⁹⁸Zr in the d5/2–s1/2–d3/2–g7/2 shell model with a Gaussian force, spin 5

⁹⁸Zr is modelled as eight neutrons outside an inert ⁹⁰Zr core, in the finite basis of the orbits 1d5/2, 2s1/2, 1d3/2 and 0g7/2 at ε = 0, 1.2, 2 and 2.2 MeV. They interact only through the force v exp(−r₁₂²/(0.6 b)²), for oscillator orbitals of length b, with v = −48 MeV in spin singlets and 24 MeV in triplets. Bound E, the lowest of the 1,617 levels with spin I = 5.

Bounds are rounded outwards (lower ones down, upper ones up). Gaps come from the printed numbers.

Some diagonal elements of the interaction V, in MeV:
d5/2–d5/2, J = 0, 2, 4: −0.82, −0.16, −0.06
d5/2–s1/2, J = 2, 3: −0.34, 0.15
d5/2–d3/2, J = 1…4: 0.20, −0.004, 0.09, −0.50
s1/2–s1/2, J = 0: −0.86
s1/2–d3/2, J = 1, 2: 0.15, −0.18
d3/2–d3/2, J = 0, 2: −0.48, −0.08
Between J = 0 pairs in d5/2, s1/2, d3/2, g7/2, V ≈ [−0.82, −0.32, −0.84, −0.47; −0.32, −0.86, −0.26, −0.21; −0.84, −0.26, −0.48, −0.31; −0.47, −0.21, −0.31, −0.76].

Average over all determinants of (d5/2)⁶ (s1/2)². Pair counts times means of the unrounded V are 15·(−0.144) for d5/2–d5/2, 12·(−0.056) for d5/2–s1/2 and 1·(−0.857) for s1/2–s1/2. With Σε = 2.4, this centroid, taken without regard to spin, is −1.29.

H is the sum over 28 pairs of V + (ε₁ + ε₂)/7, whose lowest eigenvalues are at least −1.722 (J = 0), −0.848 (J = 2), −0.484 (J = 4) and −0.345 (J = 0). So E ≥ 28·(−1.722) ≥ −48.22. By Yang's bound one pair state holds at most 8·14/(2·20) = 14/5 pairs, so filling the multiplets gives E ≥ (14/5)·(−1.722) + 14·(−0.848) + (56/5)·(−0.484) ≥ −22.12.

Minimizing ⟨H⟩ over two-body density matrices that obey necessary conditions gives a lower bound. Coupled to good angular momentum, the matrix has 94 entries, with ⟨I²⟩ = 30 (which fixes the spin only on average). D, Q and G require ⟨O†O⟩ ≥ 0 for O = aa, a†a† and a†a, and T1 and T2 require ⟨O†O + OO†⟩ ≥ 0 for a†a†a† and a†a†a, in blocks labelled by the rank of O. Where a row's optimum clearly violates a block not yet imposed, one is named.
conditions | blocks, largest size | E ≥ | gap | violated eigenvalue | time
D | 7, 8 | −29.52 | 1512% | G(1): −5.1 | 20 ms
DQ | 14, 8 | −27.86 | 1429% | G(1): −3.0 | 30 ms
DG | 15, 13 | −1.28 | 100% | Q(0): −0.10 | 70 ms
DQG | 22, 13 | −1.21 | 97% | T2(1/2): −0.055 | 90 ms
+T1 | 31, 28 | −1.12 | 92% | T2(1/2): −0.045 | 0.2 s
+T2 | 41, 89 | −0.78 | 75% | – | 2 s
From above, diagonalization (6,023 states, 0.3 s) gives 0.72. So −0.78 ≤ E ≤ 0.72 MeV, with the lower bound from the +T2 row, whose own certificate isn't printed. Gaps to that upper bound are shares of 2.00 MeV, the depth of V's lowest eigenvalue.

In the trial state, the DQG certificate's squares make up its gap of 1.93 MeV (G 79%, D 19%, Q 2%). Of its 8 G blocks, these matter most. Listed, from unrounded values, are the lowest eigenvalue at the DQ optimum, the MeV lost if the block is dropped, its squares' value in the trial state, and the main transitions in its leading square.
block | eigenvalue | loss | value | transitions
(1) | −3.00 | 6.6 | 0.57 | 39% d3/2→d5/2, 27% d5/2→d5/2, 17% g7/2→g7/2
(3) | −3.00 | 0.60 | 0.68 | 65% g7/2→g7/2, 13% d5/2→d5/2, 7% g7/2→d3/2
(2) | −3.00 | 0.21 | 0.25 | 40% d3/2→d5/2, 36% g7/2→d5/2, 6% g7/2→d3/2
(4) | −2.07 | 0.013 | 0.02 | 87% g7/2→d5/2, 7% d3/2→d5/2

The orbits' occupations (uncertified), and the number of pairs in the fullest J = 0 state:
optimum | d5/2 | s1/2 | d3/2 | g7/2 | pairs
DQ | 3.00 | 1.00 | 2.00 | 2.00 | 17.86
DQG | 5.48 | 1.59 | 0.40 | 0.52 | 1.17
+T1 | 5.43 | 1.57 | 0.45 | 0.56 | 1.22
+T2 | 5.46 | 1.47 | 0.49 | 0.58 | 1.11
diagonalization | 5.79 | 0.09 | 1.08 | 1.04 | 1.05

The lowest level of each of these spins, with the same H, has these two lower bounds and upper bound:
I | DQG | +T2 | E ≤
0 | −1.99 | −1.86 | −1.84
1 | −1.95 | −1.83 | −0.37
2 | −1.85 | −1.69 | −0.75
3 | −1.70 | −1.46 | 0.18
4 | −1.48 | −1.16 | 0.02
5 | −1.21 | −0.78 | 0.72
6 | −0.88 | −0.31 | 0.90
Above the I = 0 level, I = 2 lies at 0.15 to 1.11, I = 1 lies at 0.01 to 1.49 and I = 4 lies at 0.68 to 1.88 MeV, and I = 3, 5 and 6 lie above it too. A mixture of the I = 0 and 6 trial states has the same ⟨I²⟩ as I = 5 and an energy of at most 0.12, so no further positivity condition could lift that spin's bound above that energy.